Coupled CH₃ tops in fluoro(dimethyl)silane

In fluoro(dimethyl)silane (SMILES C[SiH](C)F), top 1 is a CH₃ on Si and top 2 a CH₃ on Si. Let φᵢ be top i's angle from the potential's minimum, right-handed about the bond that points out to it. With pᵢ = −i∂/∂φᵢ, yᵢ = 1 − cos 3φᵢ and sᵢ = sin 3φᵢ, the model on the torus is, in cm⁻¹,

H = 5.46p₁² + 5.46p₂² − 0.2p₁p₂ + 249y₁ + 249y₂ + 23y₁y₂ − 24s₁s₂.

The potential was fitted to MP2/def2-TZVP energies of relaxed structures (rms error 1 cm⁻¹), and the kinetic terms come from the moments of inertia; the rounded numbers define H. Each pᵢ is conserved modulo 3. Let E(σ₁,σ₂) be the lowest level with pᵢ ≡ σᵢ, and bound E(0,0), E(1,0), E(1,1) and E(1,−1) well enough to order them. All claims are about this model, not about experiment.

Bounds, including derived ones and the separated tops' levels, are rounded outwards (lower ones down, upper ones up), unless marked ≈. The percentage comes from the printed numbers.

First separate the tops, using −0.2p₁p₂ ≥ −0.1(p₁² + p₂²), 23y₁y₂ ≥ 0 and −24s₁s₂ ≥ −12(s₁² + s₂²). Then H ≥ h₁ + h₂, with h₁ = 5.36p₁² + 249y₁ − 12s₁² and h₂ the same for top 2. Plane waves with a bounded tail give their two lowest levels from below: h₁ has 71.375 and 208.886 for σ = 0, and 71.379 and 208.753 for σ = ±1. The sum of the two tops' lowest levels bounds a sector's lowest level. The smaller sum with one top excited, β, bounds its next level.

sector | separable bound | β
(0,0) | 142.75 | 280.261
(1,0) | 142.754 | 280.128
(1,1) | 142.758 | 280.132
(1,−1) | 142.758 | 280.132

Against the upper bound E(0,0) ≤ 150.505491 found below, this is 7.76 too low (5.2% of E(0,0), in 300 ms), whereas the product state closest to the last Ritz vector below gives E(0,0) ≤ 150.578, 0.073 higher. Switching on one coupling at a time (uncertified), −0.2p₁p₂ moves the level by −0.0060 and leaves a slack of 1.3; 23y₁y₂ moves the level by 0.56 and leaves a slack of 0.57; −24s₁s₂ moves the level by −0.12 and leaves a slack of 5.9.

In waves with pᵢ = σᵢ + 3kᵢ, the diagonal is the kinetic energy plus 521, and the elements for a step in (p₁, p₂) are −136 for ±(3, 0), −136 for ±(0, 3), 11.75 for ±(3, 3) and −0.25 for ±(3, −3). Keep |kᵢ| ≤ M. The Ritz vector's mean and variance, evaluated exactly, go into Temple's inequality with β. In the table it first beats the separable bound at M = 3, where it is 150.5930 − 81.204/(280.261 − 150.5930) ≈ 149.967 for E(0,0). Differences between sectors are taken before the levels' bounds are rounded.

M | E(0,0) | E(1,0) − E(0,0) | E(1,1) − E(1,−1) | time
1 | [29, 194] | [−170, 168] | [−183, 184] | 7 ms
2 | [139, 154] | [−15, 15] | [−18, 18] | 20 ms
3 | [149.96, 150.60] | [−0.8, 0.7] | [−1.1, 1.1] | 30 ms
4 | [150.495, 150.507] | [−0.015, 0.016] | [−0.026, 0.026] | 40 ms
5 | [150.505402, 150.505497] | [0.00323, 0.00351] | [−0.00027, 0.00027] | 60 ms
6 | [150.505489, 150.505491] | [0.0034024, 0.0034038] | [−1.5×10⁻⁶, 1.3×10⁻⁶] | 90 ms
7 | [150.505490, 150.505491] | [0.0034033, 0.0034034] | [−5.94×10⁻⁸, −5.15×10⁻⁸] | 100 ms
8 | [150.505490, 150.505491] | [0.0034033, 0.0034034] | [−5.5451×10⁻⁸, −5.5437×10⁻⁸] | 200 ms

The sign of E(1,0) − E(0,0) is fixed at M = 5 and the sign of E(1,1) − E(1,−1) is fixed at M = 7. The last row's bounds also put E(1,1) − E(1,0) in [0.0034033, 0.0034034], so the order in fluoro(dimethyl)silane is E(0,0) < E(1,0) < E(1,1) < E(1,−1). The splitting E(1,0) − E(0,0) is 102.02 to 102.04 MHz. For independent tops the splittings would add; here the mean of E(1,±1) departs from that by an amount in [1.04×10⁻⁷, 1.05×10⁻⁷]. Alone, and uncertified, −0.2p₁p₂ would make E(1,1) − E(1,−1) equal to −6.6×10⁻⁸, and −24s₁s₂ to 1.8×10⁻¹⁰.

Gaps and ratios use the printed bounds unless stated. Intermediate decimals and uncertified values are each rounded from full precision. The conclusions use the row M = 8.